First hole band in a continuum model of alternately twisted trilayer WS₂ at 2°

Take a moiré period of 9.1 nm and a mass of 0.4 mₑ, rounded so that a wave p = (h, j), in reciprocal vectors 60° apart, costs 61|p|² = 61(h² + hj + j²) meV. Summing over g = (1, 0), (−1, 1), (0, −1), and with illustrative couplings, one valley's holes see −30 Σ cos(g·r + 145°) in layer 1, −60 Σ cos(g·r − 145°) in layer 2 and −30 Σ cos(g·r + 145°) in layer 3. Tunnelling out of layer 2 multiplies by −24 Σ exp(iq·r), over q = (−1/3, −1/3), (2/3, −1/3), (−1/3, 2/3). Bloch vector k has p = k + G + K in layers 1 and 3 and k + G − K in layer 2, with K = (1/3, 1/3). G is any reciprocal vector. With bands E₁(k) ≤ E₂(k) ≤ …, bound the first one's width W and the gap Δ = min E₂ − max E₁, and test whether the band is topological.

Bounds not marked as approximate are rounded outwards (lower ones down, upper ones up), scaled squared distances up and margins down. Percentages and bounds on W and Δ come from the printed numbers.

The potential is at least −163.2 and the tunnelling at most 101.9 in norm, so H ≥ 61|p|² − 265.1. Using that on the waves beyond a cutoff, in the Schur complement, gives a lower matrix to set against Ritz's. At Γ and ±K, combine each wave with its turns by 120°, which takes (1, 0) to (−1, 1), and by 240°, weighted by 1, ωᵐ and ω²ᵐ, with ω = exp(2πi/3). H conserves this rotation index m, and the waves with |p|² ≤ 1/3 give these small matrices:

k | m | layer: diagonal entry | size of coupling | lowest level ≤ | with more waves
Γ | 0 | 1: 61/3 − 30 cos 145° ≈ 44.908; 2: 61/3 − 60 cos 145° ≈ 69.482; 3: 61/3 − 30 cos 145° ≈ 44.908 | 48, 48 | −11.79 | [−21.84, −21.83]
Γ | 1 | 1: 61/3 − 30 cos 265° ≈ 22.95; 2: 61/3 − 60 cos 265° ≈ 25.56; 3: 61/3 − 30 cos 265° ≈ 22.95 | 24, 24 | −9.71 | [−32.59, −32.58]
Γ | 2 | 1: 61/3 − 30 cos 25° ≈ −6.86; 2: 61/3 − 60 cos 25° ≈ −34.05; 3: 61/3 − 30 cos 25° ≈ −6.86 | 24, 24 | −57.01 | [−79.10, −79.09]
K | 0 | 1: 61/3 − 30 cos 145° ≈ 44.91; 2: 0; 3: 61/3 − 30 cos 145° ≈ 44.91 | 24√3, 24√3 | −40.47 | [−80.18, −80.17]
K | 1 | 1: 61/3 − 30 cos 25° ≈ −6.856; 3: 61/3 − 30 cos 25° ≈ −6.856 | 0 | −6.85 | [−33.20, −33.19]
K | 2 | 1: 61/3 − 30 cos 265° ≈ 22.95; 3: 61/3 − 30 cos 265° ≈ 22.95 | 0 | 22.95 | [−24.59, −24.58]
−K | 0 | 1: 0; 2: 61/3 − 60 cos 145° ≈ 69.48; 3: 0 | 24√3, 24√3 | −33.54 | [−46.94, −46.93]
−K | 1 | 2: 61/3 − 60 cos 25° ≈ −34.045 | – | −34.04 | [−78.42, −78.41]
−K | 2 | 2: 61/3 − 60 cos 265° ≈ 25.563 | – | 25.57 | [−20.94, −20.93]

In the whole zone |k| ≤ 1/√3, and one lower matrix serves for all levels below −31 if the omitted waves lie higher:

waves | omitted waves at least | upper − lower for E₁ and E₂ at the corners
36 | 61(√(13/3) − 1/√3)² − 265.1 ≈ −127 | no bound
63 | 61(√(19/3) − 1/√3)² − 265.1 ≈ −36 | no bound
108 | 61(√(31/3) − 1/√3)² − 265.1 ≈ 159 | up to about 0.073
162 | 61(√(49/3) − 1/√3)² − 265.1 ≈ 467 | up to about 0.00049

The rotations and a mirror with complex conjugation leave 1/6 of the zone, a triangle with corners Γ = (0, 0), K′ = (2/3, −1/3) and K = (1/3, 1/3) (K′ is equivalent to −K). Cut it into cells, and let μ ≤ E₁ be the lower matrix's least eigenvalue. For any point c, μ − 61|k − c|² is concave in k, so its least value at the corners bounds the whole cell. With rounded entries, four triangles give E₁ ≥ −83.55:

corners | μ there | c | 61 × squared distance to c | least difference
Γ, (1/3, −1/6), (1/6, 1/6) | −79.10, −78.94, −79.53 | (0.16, 0.02) | 1.79, 1.99, 1.38 | −80.93
(1/6, 1/6), (1/3, −1/6), K | −79.53, −78.94, −80.18 | (0.33, 0.1) | 1.24, 4.29, 3.37 | −83.55
(1/3, −1/6), (1/2, 0), K | −78.94, −79.32, −80.18 | (0.33, 0.1) | 4.29, 1.34, 3.37 | −83.55
(1/3, −1/6), K′, (1/2, 0) | −78.94, −78.42, −79.32 | (0.48, −0.14) | 1.60, 2.21, 1.40 | −80.72

From above, freeze each cell's lowest state at its centre. Its energy is convex in k, so the corners prove E₁ ≤ −74.60:

corners | frozen state's energy there
Γ, (1/3, −1/6), (1/6, 1/6) | −77.35, −77.32, −77.68
(1/6, 1/6), (1/3, −1/6), K | −79.03, −74.74, −76.53
(1/3, −1/6), (1/2, 0), K | −74.60, −78.79, −76.66
(1/3, −1/6), K′, (1/2, 0) | −77.15, −76.49, −77.39

E₂ is bounded from below like E₁, after adding to the lower matrix a large multiple of the projector on the centre's lowest state, which has rank one. Conversely, E₁ ≤ −80.1723 at K, E₁ ≥ −78.4132 at −K and E₂ ≤ −46.9382 at −K, so Δ ≤ 31.4750 and W ≥ 1.7591. The slack is the distance to that, as a share of it. Now bisect the worst cell repeatedly, each half keeping its parent's bound if that is better. Here the corner values and distances aren't rounded.

triangles, at most | min E₁ ≥ | max E₁ ≤ | min E₂ ≥ | W ≤ | slack | time
4 | −83.39 | −74.60 | −47.26 | 8.79 | 400% | 0.7 s
16 | −80.41 | −77.76 | −46.94 | 2.65 | 51% | 3.2 s
64 | −80.1726 | −78.4093 | −46.9385 | 1.7633 | 0.24% | 9.2 s

So 1.7591 ≤ W ≤ 1.7633 and 31.4708 ≤ Δ ≤ 31.4750 meV. The band is isolated, with Δ/W ≥ 17, and has m = 2, 0 and 1 at Γ, K and −K. Up to sign, their sum is the Chern number modulo 3, so that is a multiple of 3, perhaps zero.

As the tunnelling varies from its 24 meV, these are the lowest state's m and the least margin by which it lies below the next:

tunnelling | Γ | K | −K
2 | 2, by 52 | 0, by 53 | 1, by 49
5 | 2, by 52 | 0, by 53 | 1, by 48
12 | 2, by 52 | 0, by 51 | 1, by 43
30 | 2, by 39 | 0, by 44 | 1, by 24